Weighted clusters for the spin-1/2 Heisenberg model in a field on the rhombohedral lattice, J = (1, 0.8), h = 1.5

Spins 1/2 sit on the infinite rhombohedral lattice (triangular layers in ABC stacking). Its 3D cell has one site (A), and A(1,−1,0) is A shifted by (1,−1,0) cells. Each cell's six bonds form two symmetry classes:
class 1, J₁ = 1: A–A(1,−1,0), A–A(1,0,1), A–A(0,1,1) (in a layer, making sheets)
class 2, J₂ = 0.8: A–A(1,0,0), A–A(0,1,0), A–A(0,0,1) (between layers, making a connected net)
H = Σ J Sᵢ·Sⱼ − h Σ Sᶻᵢ counts each bond once, with h = 1.5 and ħ = 1. Bound the ground-state energy per site, e.

Bounds are rounded outwards (lower ones down, upper ones up). Unless stated otherwise, gaps and percentages come from the printed numbers.

Let c₁, c₂ be the means of ⟨S·S⟩ over each class and m that of ⟨Sᶻ⟩ over the sites. Then e = 3c₁ + 2.4 c₂ − 1.5 m. Let each bond take the field (5/36)|J| from each end. One bond splits by its total Sᶻ, with levels −0.75, 0.25, 1/9, 7/18 in class 1; −0.6, 0.2, 4/45, 14/45 in class 2. Term by term, e ≥ −3 × 0.75 − 3 × 0.6 = −4.0500.

Any state bounds e from above. These repeat a unit along the given cell vectors, perhaps with commuting or disjoint gates on top, so that interval arithmetic can evaluate them on the infinite lattice.
optimized unit | repeated by | e ≤
two unentangled spins | (1,0,0) (1,−1,1) (0,1,1) | −0.5281
two spins with 12 commuting gates exp(−iθSᶻSᶻ), one a bond, in local axes | (1,0,0) (1,−1,1) (0,1,1) | −0.6761
one 12-site cluster | (2,0,0) (1,1,3) (1,−2,0) | −0.6265
one 12-site cluster joined by three 4-site gates | (2,0,0) (1,1,3) (1,−2,0) | −0.6680

For Anderson's cluster bound, spread one cell's total couplings, 3 for c₁, 2.4 for c₂ and −1.5 for m, over the matching terms in a cluster, to make an operator W. Averaged over its symmetry copies, ⟨W⟩ = e in the ground state, so e ≥ λ for its lowest eigenvalue λ. The weights can be tuned, and other terms added with weights that cancel over equivalent places, since neither changes that average. These are six of 50 clusters tried with tuned weights, each the best trade-off of bound and simplicity in its size range, except V, picked as a weaker contrast:
I, a triangle with two of its 22 neighbours: A, A(1,0,0), A(0,0,−1), A(0,1,0), A(1,−1,−1)
II, a class-1 bond with five of its 18 neighbours: A, A(1,−1,0), A(−1,1,0), A(1,0,0), A(0,−1,0), A(1,0,1), A(0,−1,−1)
III, a triangle with six of its 22 neighbours: A, A(1,0,0), A(0,0,−1), A(0,1,0), A(1,−1,−1), A(1,−1,0), A(0,−1,−1), A(1,0,1), A(−1,0,−1)
IV, a triangle with nine of its 22 neighbours: A, A(1,0,0), A(0,0,−1), A(0,1,0), A(1,−1,−1), A(1,−1,0), A(0,−1,−1), A(0,−1,0), A(1,0,1), A(−1,0,−1), A(−1,1,0), A(0,1,1)
V, a class-1 triangle with nine of its 22 neighbours: A, A(1,−1,0), A(0,−1,−1), A(1,0,0), A(0,0,−1), A(1,−1,−1), A(1,0,1), A(−1,0,−1), A(1,−2,−1), A(0,1,0), A(2,−1,0), A(0,−1,−2)
VI, a triangle with eleven of its 22 neighbours: A, A(1,0,0), A(0,0,−1), A(0,1,0), A(1,−1,−1), A(1,−1,0), A(0,−1,−1), A(0,−1,0), A(1,0,1), A(−1,0,−1), A(−1,1,0), A(0,1,1), A(−1,0,0), A(0,0,1)

The table has certified lower bounds on e, with the number of free weights in brackets. The gap is from a row's best bound to the best trial state's energy, relative to that energy's magnitude, 0.6761.
cluster | sites | bonds by class | equal weights | tuned weights | added pair terms | added three-site terms | gap | seconds
I | 5 | 5+3 | −1.4899 | −1.2263 (6) | −1.2238 (12) | −1.1990 (21) | 77% | 0.2
II | 7 | 6+6 | −1.4866 | −1.1194 (9) | −1.1134 (21) | −1.0925 (48) | 62% | 0.7
III | 9 | 12+9 | −1.1366 | −0.9923 (15) | −0.9844 (45) | −0.9612 (172) | 42% | 6
IV | 12 | 17+14 | −1.1124 | −0.9023 (23) | −0.8939 (81) | not run | 32% | 11
V | 12 | 18+12 | −1.1186 | −0.9250 (3) | −0.9227 (9) | −0.9131 (29) | 35% | 6
VI | 14 | 20+20 | −1.0679 | −0.8627 (29) | −0.8560 (111) | not run | 27% | 76
On VI, tuned weights close 52% of the gap from −1.0679 and added pair terms 1.7%.

Number the sites of V from 1 to 12. Each row's terms share its weight evenly.
for | terms | equal weight | mean in a ground state of that W | tuned weight
c₁ | 1–2, 1–3, 2–3, 4–5, 4–6, 5–6 | 1 | −0.195 | 1.44
c₁ | 1–7, 1–8, 2–7, 2–9, 3–8, 3–9, 4–10, 4–11, 5–10, 5–12, 6–11, 6–12 | 2 | −0.133 | 1.56
c₂ | 1–4, 1–5, 2–4, 2–6, 3–5, 3–6 | 1.2 | −0.128 | 1.624
c₂ | 1–10, 2–11, 3–12, 4–7, 5–8, 6–9 | 1.2 | −0.212 | 0.776
m | 1, 2, 3, 4, 5, 6 | −0.75 | −0.066 | −1.237
m | 7, 8, 9, 10, 11, 12 | −0.75 | 0.399 | −0.263
Equal weights let m be −0.066 on site 1 but 0.399 on the equivalent site 7. Tuning gives these two terms the weights −0.21 and −0.044, and both means become 0.068 in a mixture of the tuned W's lowest states. For total Sᶻ = 1, 2, 3, 4, 5, W's lowest levels are −0.9215, −0.9251, −0.9251, −0.6700, −0.1545, and no other sector goes below the least of them. With these rounded weights, interval Cholesky factorization proves W ≥ −0.9252, so e ≥ −0.9252. The table's −0.9250 comes from a separate certificate, with the weights tuned to seven decimals.

That optimum still tells apart operators that the lattice makes equivalent. Added terms equalize the sets (a), (b) and (c) in turn, each the best of up to four tried, using three of the six further free weights.
set | added terms | mean just before its turn | weight
(a) | Sᶻ₁Sᶻ₆, Sᶻ₃Sᶻ₄, Sᶻ₂Sᶻ₅ | 0.029 | 0.003
(a) | Sᶻ₇Sᶻ₁₁, Sᶻ₈Sᶻ₁₀, Sᶻ₈Sᶻ₁₂, Sᶻ₉Sᶻ₁₁, Sᶻ₇Sᶻ₁₀, Sᶻ₉Sᶻ₁₂ | 0.066 | −0.003
(b) | SˣSˣ + SʸSʸ on 1–2, 1–3, 2–3, 4–5, 4–6, 5–6 | −0.111 | −0.216
(b) | SˣSˣ + SʸSʸ on 1–7, 1–8, 2–7, 2–9, 3–8, 3–9, 4–10, 4–11, 5–10, 5–12, 6–11, 6–12 | −0.106 | 0.216
(c) | SˣSˣ + SʸSʸ on 1–4, 1–5, 2–4, 2–6, 3–5, 3–6 | −0.110 | −0.099
(c) | SˣSˣ + SʸSʸ on 1–10, 2–11, 3–12, 4–7, 5–8, 6–9 | −0.101 | 0.099
The six earlier weights are now 1.603, 1.397, 1.711, 0.689, −1.268, −0.232. With this rounding, W ≥ −0.9230, so e ≥ −0.9230, a gain of 0.0022. With unrounded weights, the three steps bring 51.4%, 28.2% and 20.4% of the gain. The table's −0.9227 comes from a separate certificate, with all nine free weights tuned to seven decimals.

The best lower bound is the table's entry for VI with added pair terms, whose certificate isn't printed. So −0.8560 ≤ e ≤ −0.6761, which is 0.1480 to 0.3279 below the unentangled state's −0.5281. Diagonalizing 15 sites with periods (2,−1,2) (1,2,1) (1,−1,−2) gives an uncertified −0.6245, which the upper bound rules out for the infinite lattice.
uncertified mean | optimum of cluster VI | best trial state | difference × coefficient in e
c₁ | −0.1532 | −0.1108 | 0.1272
c₂ | −0.1144 | −0.0899 | 0.0588
m | 0.0812 | 0.0853 | −0.0062
The last column adds up to 0.1798, which differs from cluster VI's gap of 0.1799 owing to rounding.

Retuning cluster IV, without added terms, at other values of h gives these bounds, beside its uncertified means:
h | e ≥ | c₁ | c₂ | m
0 | −0.8372 | −0.16 | −0.15 | 0.00
0.5 | −0.8466 | −0.16 | −0.15 | 0.03
1 | −0.8683 | −0.15 | −0.15 | 0.06
2 | −0.9508 | −0.14 | −0.13 | 0.11
2.5 | −1.0116 | −0.13 | −0.12 | 0.13
3.5 | −1.1752 | −0.10 | −0.09 | 0.19
Used as a trial state at another h, the original ground state has energy e + (−m)(h − 1.5), which can't be below that row's bound. Since e ≤ −0.6761, h = 3.5 gives m ≤ (−1.1752 + 0.6761)/(−2) ≤ 0.250 and h = 0 gives m ≥ (−0.8372 + 0.6761)/1.5 ≥ −0.108.